The spinless Salpeter equation for a particle of mass 1 in a Woods–Saxon well

In the continuum in three dimensions (ħ = c = 1), H = √(p² + 1) + V(r), with V = −0.3/(1 + e^(r − 10)). Bound the lowest level E for ℓ = 0, 1 and 3. Gaps are relative to the binding energy below 1.

Bounds are rounded outwards (lower ones down, upper ones up). Gaps come from the printed numbers.

Two local substitutes for the root give lower bounds. One is Herbst's inequality, which in the sector ℓ is |p| ≥ C/r with C = 2Γ(ℓ/2 + 1)²/Γ(ℓ/2 + ½)². It's applied after √(p² + 1) ≥ s|p| + √(1 − s²) for any s in [0, 1]. The other uses that the square root is operator monotone: for any φ(r), 1 + p² ≥ M = 1 + φ′ + (2ℓ + 2)φ/r − φ², so H ≥ V + √M if M ≥ 0. From above, the root lies below each tangent (1 + p² + μ²)/(2μ), which gives a Schrödinger operator, and Ritz's method can take it exactly in momentum space. All bounds are proved in interval arithmetic. Brackets show the gap to the best bound on the other side.

For ℓ = 0, where the binding energy is about 0.252 (uncertified):
- With C = 2/π and s = 0.12, V + 0.12C/r ≥ −0.2829, with its minimum at r ≈ 5.3, and the mass adds about 0.9928, so E ≥ 0.709 (16%).
- φ = 0.68r/√(400 + r²) gives M = 1 + 2.04/√(400 + r²) − 0.4624r²/(400 + r²) − 0.68r²/(400 + r²)^(3/2) and E ≥ 0.733 (6.1%), tightest at r ≈ 6.3 and ∞.
- φ = 1.6r/√(400 + r²) − 1.11r/(20 + r) gives M = 1 + 4.8/√(400 + r²) − 3.33/(20 + r) − 2.56r²/(400 + r²) + 3.552r²/((20 + r)√(400 + r²)) + 1.11r/(20 + r)² − 1.2321r²/(20 + r)² − 1.6r²/(400 + r²)^(3/2) and E ≥ 0.736 (4.9%), tightest at r ≈ 0 and 6.4.
- The best φ solves a Klein–Gordon problem: a validated node count shows 1 + p² ≥ max(0.748359 − V, 0)², so E ≥ 0.748359 (0.035%).
- The nonrelativistic tangent μ = 1 adds 1 to the level of p²/2 + V, at most −0.2505700, so E ≤ 0.749430 (0.43%).
- The tangent μ = 1.037 adds about 1.0006601 to the level of p²/2.074 + V, at most −0.2518915, so E ≤ 0.748769 (0.16%).
- The radial function e^(−0.31r) has ⟨V⟩ ≈ −0.2784656 and ⟨p²⟩ = 0.0961, so Jensen's inequality would put its kinetic term below 1.0469480. Its momentum density, ∝ p²/(p² + 0.0961)⁴, gives about 1.0448281, so E ≤ 0.766363 (7.1%).
- Polynomials of 4, 6 and 8 terms times e^(−1.2r) give E ≤ 0.770676, 0.748813 and 0.748448 (1.5 s).
So 0.748359 ≤ E ≤ 0.748448, a gap of 0.035%.

For ℓ = 1, where the binding energy is about 0.207 (uncertified):
- With C = π/2 and s = 0.24, V + 0.24C/r ≥ −0.2333, with its minimum at r ≈ 6.5, and the mass adds about 0.9708, so E ≥ 0.737 (27%).
- φ = 21r/(400 + r²) gives M = 1 + 105/(400 + r²) − 483r²/(400 + r²)² and E ≥ 0.770 (11%), tightest at r ≈ 7.2.
- φ = 37r/(400 + r²) − 6r/(100 + r²) gives M = 1 − 30/(100 + r²) + 185/(400 + r²) − 24r²/(100 + r²)² + 444r²/((100 + r²)(400 + r²)) − 1443r²/(400 + r²)² and E ≥ 0.778 (7.4%), tightest at r ≈ 0 and 6.8.
- The best φ gives E ≥ 0.793213 (0.048%).
- The nonrelativistic tangent μ = 1 adds 1 to the level of p²/2 + V, at most −0.2035438, so E ≤ 0.796457 (1.6%).
- The tangent μ = 1.07 adds about 1.0022897 to the level of p²/2.14 + V, at most −0.2082490, so E ≤ 0.794041 (0.40%).
- The radial function r e^(−0.4r) has ⟨V⟩ ≈ −0.2613067 and ⟨p²⟩ = 0.16, so Jensen's inequality would put its kinetic term below 1.0770330. Its momentum density, ∝ p⁴/(p² + 0.16)⁶, gives about 1.0744626, so E ≤ 0.813156 (9.6%).
- Polynomials of 4, 6 and 8 terms times r e^(−1.5r) give E ≤ 0.856156, 0.800084 and 0.793313 (2.0 s).
So 0.793213 ≤ E ≤ 0.793313, a gap of 0.048%.

For ℓ = 3, where the binding energy is about 0.0985 (uncertified):
- With C = 9π/8 and s = 0.42, V + 0.42C/r ≥ −0.07989, with its minimum at r ≈ 7.7, and the mass adds about 0.90752, so E ≥ 0.8276 (75%).
- φ = 27r/(400 + r²) gives M = 1 + 243/(400 + r²) − 783r²/(400 + r²)² and E ≥ 0.8714 (31%), tightest at r ≈ 7.8.
- φ = 40r/(400 + r²) − 0.45r/(10 + r) gives M = 1 − 4.05/(10 + r) + 0.45r/(10 + r)² − 0.2025r²/(10 + r)² + 360/(400 + r²) + 36r²/((10 + r)(400 + r²)) − 1680r²/(400 + r²)² and E ≥ 0.8750 (27%), tightest at r ≈ 7.9 and 24.
- The best φ gives E ≥ 0.90147 (0.20%).
- The nonrelativistic tangent μ = 1 adds 1 to the level of p²/2 + V, at most −0.086217, so E ≤ 0.91379 (13%).
- The tangent μ = 1.15 adds about 1.009783 to the level of p²/2.3 + V, at most −0.106433, so E ≤ 0.90335 (1.9%).
- The radial function r³ e^(−0.56r) has ⟨V⟩ ≈ −0.223640 and ⟨p²⟩ = 0.3136, so Jensen's inequality would put its kinetic term below 1.146124. Its momentum density, ∝ p⁸/(p² + 0.3136)¹⁰, gives about 1.142202, so E ≤ 0.91857 (17%).
- Polynomials of 4, 6 and 8 terms times r³ e^(−1.2r) give E ≤ 0.90422, 0.90186 and 0.90167 (2.1 s).
So 0.90147 ≤ E ≤ 0.90167, a gap of 0.20%.

The step from ℓ = 0 to ℓ = 1 is therefore between 0.04476 and 0.04496.